TM gap above band 5 of a rectangular photonic crystal of square rods, with plane group p2mm

Light in the plane of an infinite crystal obeys −∇²E = (2πν)² εE, for the field perpendicular to the plane, where ν is 1 over the vacuum wavelength. The cell is spanned by perpendicular vectors of lengths 1 and 1.25. With centres in fractional coordinates, ε = 12 in squares of side 0.22 (parallel to the axes) centred at (0.2, 0.2), (0.2, 0.8), (0.8, 0.2) and (0.8, 0.8); ε = 12 in a square of side 0.16 (parallel to the axes) centred at (1/2, 1/2); and ε = 1 elsewhere. Bound max ν₅(k) and min ν₆(k) over the Brillouin zone.

Bounds, including that on |k|, are rounded outwards (lower ones down, upper ones up). So are the percentages that bound gap/midgap, which come from the printed bounds on ν.

Wave vectors are listed in the reciprocal basis, so exp(2πi G·r) is periodic for integers G = (h, j), and |G|² = h² + 0.64j². The squares fill f = 4×0.22²/1.25 ≈ 0.1549 and 0.16²/1.25 ≈ 0.02048 of the cell. So ε has mean 2.929 and Fourier coefficients 11 × Σ f F S, where F is the product of sin x/x at x = π × side × each Cartesian component of G, and S is the mean of exp(−2πi G·r) over the centres. These are the first few, with each entry calculated from unrounded values:

G | G² | F | S | coefficient
(0, 1) | 0.64 | 0.950, 0.973 | 0.309, −1 | 0.281
(1, 0) | 1 | 0.922, 0.958 | 0.309, −1 | 0.270
(1, 1) | 1.64 | 0.876, 0.933 | 0.095, 1 | 0.353
(0, 2) | 2.56 | 0.808, 0.896 | −0.809, 1 | −0.912
(1, 2) | 3.56 | 0.745, 0.858 | −0.25, −1 | −0.511
(2, 0) | 4 | 0.711, 0.840 | −0.809, 1 | −0.790
(2, 1) | 4.64 | 0.675, 0.817 | −0.25, −1 | −0.472

Write [g] for a function's matrix in the kept plane waves. Ritz's method, with [ε], gives upper bounds. By Cauchy–Schwarz, multiplication by a positive g is at least the operator that is [1/g]⁻¹ on those waves and 0 on the rest. Apply that to g = c − ε, with a constant c > 12. The omitted waves then decouple and see ε = c. So replacing [ε] by c − [1/g]⁻¹ gives lower bounds, so long as each omitted wave has |k + G|² ≥ cν².

Symmetry and time reversal leave 1/4 of the zone, a quadrilateral with corners Γ = (0, 0), Y = (0, 1/2), X = (1/2, 0) and S = (1/2, 1/2). There |k| ≤ 0.64032, so c = (least omitted |G| − 0.64032)²/0.84², rounded down, serves up to ν = 0.84. Where a coarse search puts the edges:

waves | next G² | c | ν₅ at S | ν₆ at Γ | time
15 | 4 | 2.62 | ≤ 0.621, no lower bound | ≤ 0.760, no lower bound | 3 ms
47 | 11.56 | 10.7 | ≤ 0.558, no lower bound | ≤ 0.731, no lower bound | 4 ms
133 | 35.24 | 39.7 | [0.5382, 0.5471] | [0.689, 0.704] | 41 ms
353 | 89.96 | 110 | [0.5445, 0.5464] | [0.6992, 0.7019] | 0.3 s

With 353 waves, the symmetry points and corners have:

k | vacuum ν² | ν₅ | ν₆
Γ | 0, 16/25 (×2), 1 (×2), 41/25 (×4) | [0.494, 0.496] | [0.699, 0.702]
Y | 4/25 (×2), 29/25 (×4) | [0.513, 0.516] | [0.732, 0.736]
X | 1/4 (×2), 0.89 (×4) | [0.515, 0.518] | [0.706, 0.710]
S | 0.41 (×4), 1.69 (×4) | [0.544, 0.547] | [0.777, 0.781]

The quadratic form is convex in k. So on a triangle, the top Ritz value in the centre's five lowest states is greatest at a corner, and bounds ν₅ from above. Five triangles give ν₅ ≤ 0.5668:

corners | its ν there
Γ, Y, (1/4, 1/4) | 0.5119, 0.5392, 0.5303
Γ, X, (1/4, 1/4) | 0.5218, 0.5424, 0.5302
(1/4, 1/4), Y, (1/4, 1/2) | 0.5337, 0.5249, 0.5401
(1/4, 1/4), (1/4, 1/2), S | 0.5340, 0.5401, 0.5573
(1/4, 1/4), X, S | 0.5323, 0.5343, 0.5668

For ν₆, take the lower-bound form, replace it by its tangent in k at the centre, and add a large penalty, of rank five, on its own five lowest states there. The least eigenvalue is then at most ν₆², and concave in k, so it's least at a corner. Five triangles give ν₆ ≥ 0.6737:

corners | its ν there
Γ, Y, (1/4, 1/4) | 0.6737, 0.7160, 0.7188
Γ, (1/4, 0), (1/4, 1/4) | 0.6805, 0.7056, 0.7180
(1/4, 0), X, (1/4, 1/4) | 0.7054, 0.6889, 0.7184
(1/4, 1/4), Y, S | 0.7229, 0.6958, 0.7486
(1/4, 1/4), X, S | 0.7203, 0.6774, 0.7581

Now bisect the worst cell repeatedly, each half keeping its parent's bound if that is better.

triangles | max ν₅ ≤ | min ν₆ ≥ | gap/midgap ≥ | time
2 + 2 | 0.5878 | 0.6334 | 7.4% | 0.2 s
5 + 5 | 0.5668 | 0.6737 | 17.2% | 0.6 s
20 + 20 | 0.5465 | 0.6983 | 24.3% | 2.5 s
20 + 80 | 0.5465 | 0.6992 | 24.5% | 7.9 s

So 0.5465 < ν < 0.6992 has no TM mode. Conversely ν₅ ≥ 0.5445 at S and ν₆ ≤ 0.7019 at Γ, which encloses both edges and limits the ratio to 25.3%. Before rounding, the cutoff's uncertainty in those two levels makes up nearly all of the enclosures' combined width. Those two Ritz states hold 92% and 60% of their electric energy where ε = 12.

TE modes fill this gap: band 2 runs from below 0.348 at Y to above 0.591 at Γ and band 4 runs from below 0.568 at S to above 0.797 at Y.

With 147 waves and other sizes:

side | max ν₅ | min ν₆
0.19, 0.13 | [0.584, 0.602] | [0.755, 0.777]
0.21, 0.15 | [0.549, 0.564] | [0.707, 0.728]
0.23, 0.17 | [0.520, 0.533] | [0.659, 0.680]
0.25, 0.19 | [0.497, 0.508] | [0.615, 0.635]

Raising ε anywhere lowers every frequency, so 0.602 < ν < 0.615 stays free of TM modes even if each side errs independently by up to 0.03.